A wire network of nine cells at flux 1/2 per square

· · · · 1 2
· · 3 4 4 ·
5 6 7 4 4 ·
8 · · 9 · ·

Equal digits mark the unit squares of one cell, and thin wires follow the cells' outlines. With f = 1/2 flux quanta per square, bound the lowest eigenvalue λ of (−i d/ds − a)², where a is the vector potential along a wire and junctions are Kirchhoff. In a superconductor, λ sets the Little–Parks shift of Tc.

Bounds are rounded outwards (lower ones down, upper ones up). Percentages come from the printed bounds.

From the picture's lower left corner, the junctions are at A(5, 4), B(3, 3), C(4, 3), D(5, 3), E(1, 2), F(2, 2), G(3, 2), H(0, 1), I(1, 1), J(2, 1), K(3, 1), L(4, 1). A ring of length P whose flux is δ from an integer costs at least (2πδ/P)². Share out each wire's kinetic energy among rings:

cells enclosed | wires | P | flux | level | share | share×level ≥
1 | AC AD CD | 4 | 1/2 | π²/16 | 1/4 | 0.1542
2 | AD AD′ | 4 | 1/2 | π²/16 | 1/4 | 0.1542
3 | BF BG FG | 4 | 1/2 | π²/16 | 1/4 | 0.1542
5 | EH EI HI | 4 | 1/2 | π²/16 | 1/4 | 0.1542
6 | EF EI FJ IJ | 4 | 1/2 | π²/16 | 1/4 | 0.1542
7 | FG FJ GK JK | 4 | 1/2 | π²/16 | 1/4 | 0.1542
8 | HI HI′ | 4 | 1/2 | π²/16 | 1/4 | 0.1542
9 | KL KL′ | 4 | 1/2 | π²/16 | 1/4 | 0.1542
1, 4 | AC AD BC BG DL GK KL | 10 | 5/2 | π²/100 | 1/4 | 0.0246
3, 4 | BC BF CD DL FG GK KL | 10 | 5/2 | π²/100 | 1/4 | 0.0246
4, 7 | BC BG CD DL FG FJ JK KL | 10 | 5/2 | π²/100 | 1/4 | 0.0246
4, 9 | BC BG CD DL GK KL′ | 10 | 5/2 | π²/100 | 1/4 | 0.0246

No wire's shares may exceed 1 in all, and each wire collects share×level from every ring through it. The phase θ is for later.

wire | cells beside it | ℓ | θ = 2πf∫x dy | share used | cost per probability
AC | 1 | 2 | −4π | 1/2 | 0.1542 + 0.0246 = 0.1788
AD | 1, 2 | 1 | −5π | 3/4 | 0.1542 + 0.1542 + 0.0246 = 0.3330
AD′ | 2 | 3 | −6π | 1/4 | 0.1542
BC | 4 | 1 | 0 | 1 | 0.0246 + 0.0246 + 0.0246 + 0.0246 = 0.0984
BF | 3 | 2 | −2π | 1/2 | 0.1542 + 0.0246 = 0.1788
BG | 3, 4 | 1 | −3π | 1 | 0.1542 + 0.0246 + 0.0246 + 0.0246 = 0.2280
CD | 1, 4 | 1 | 0 | 1 | 0.1542 + 0.0246 + 0.0246 + 0.0246 = 0.2280
DL | 4 | 3 | −10π | 1 | 0.0246 + 0.0246 + 0.0246 + 0.0246 = 0.0984
EF | 6 | 1 | 0 | 1/4 | 0.1542
EH | 5 | 2 | 0 | 1/4 | 0.1542
EI | 5, 6 | 1 | −π | 1/2 | 0.1542 + 0.1542 = 0.3084
FG | 3, 7 | 1 | 0 | 1 | 0.1542 + 0.1542 + 0.0246 + 0.0246 = 0.3576
FJ | 6, 7 | 1 | −2π | 3/4 | 0.1542 + 0.1542 + 0.0246 = 0.3330
GK | 4, 7 | 1 | −3π | 1 | 0.1542 + 0.0246 + 0.0246 + 0.0246 = 0.2280
HI | 5, 8 | 1 | 0 | 1/2 | 0.1542 + 0.1542 = 0.3084
HI′ | 8 | 3 | π | 1/4 | 0.1542
IJ | 6 | 1 | 0 | 1/4 | 0.1542
JK | 7 | 1 | 0 | 1/2 | 0.1542 + 0.0246 = 0.1788
KL | 4, 9 | 1 | 0 | 1 | 0.1542 + 0.0246 + 0.0246 + 0.0246 = 0.2280
KL′ | 9 | 3 | π | 1/2 | 0.1542 + 0.0246 = 0.1788

The cheapest wire bounds the whole, so λ ≥ 0.0984, set by BC and DL. From above, London's trial state has constant modulus. If its phase winds (0, 1, 0, 2, 1, 0, 1, 0, 1) times around the cells, its loop currents 2πj obey Kirchhoff's equations, with lengths as resistances and winding − flux as the source:

4j₁ − j₂ − j₄ = −1/2
−j₁ + 4j₂ = 1 − 1/2
4j₃ − j₄ − j₇ = −1/2
−j₁ − j₃ + 8j₄ − j₇ − j₉ = 2 − 2
4j₅ − j₆ − j₈ = 1 − 1/2
−j₅ + 4j₆ − j₇ = −1/2
−j₃ − j₄ − j₆ + 4j₇ = 1 − 1/2
−j₅ + 4j₈ = −1/2
−j₄ + 4j₉ = 1 − 1/2

Thus j ≈ (−0.10015, 0.09996, −0.10596, −0.00057, 0.07691, −0.08659, 0.07672, −0.10577, 0.12486), and Σj×(right side) ≈ 0.3885. Times 4π², over the total length 31, this gives λ ≤ 0.4948. The windings (0, 1, 1, 2, 0, 1, 0, 1, 1) give the next-lowest value, 0.4953.

Solving on each wire gives an exact count. The levels below k² number Σ⌊kℓ/π⌋ plus the negative pivots of the Hermitian matrix with diagonal Σ cot kℓ and off-diagonals −Σexp(iθ)/sin kℓ.

Here every kℓ is below π, so only the pivots count.

k | pivots, A to L | count
0.5709 | 1.87, 3.57, 1.97, 1.52, 3.57, 3.56, 2.76, 1.44, 3.29, 3.03, 2.43, 0.0015 | 0
0.571 | 1.87, 3.57, 1.97, 1.51, 3.57, 3.56, 2.76, 1.43, 3.28, 3.02, 2.43, −0.00079 | 1

The count gives 0.32592 ≤ λ ≤ 0.32605. The rings reach 30% of that upper bound, and London's exceeds it by 52%.

The three methods at this and other fields:

flux f | rings' bound, best shares | λ | London's bound | windings
1/16 | 0.0179 | 0.0352 to 0.0353 | 0.0367 | (0, 0, 0, 0, 0, 0, 0, 0, 0)
1/8 | 0.0405 | 0.0782 to 0.0783 | 0.0804 | (0, 0, 0, 1, 0, 0, 0, 0, 0)
3/16 | 0.0466 | 0.117 to 0.118 | 0.137 | (0, 0, 0, 1, 0, 0, 0, 0, 0)
1/4 | 0.0869 | 0.192 to 0.193 | 0.267 | (0, 0, 0, 1, 0, 0, 0, 0, 0)
3/8 | 0.113 | 0.313 to 0.314 | 0.456 | (0, 0, 0, 2, 0, 1, 0, 0, 0)
1/2 | 0.0986 | 0.32592 to 0.32605 | 0.495 | (0, 1, 0, 2, 1, 0, 1, 0, 1)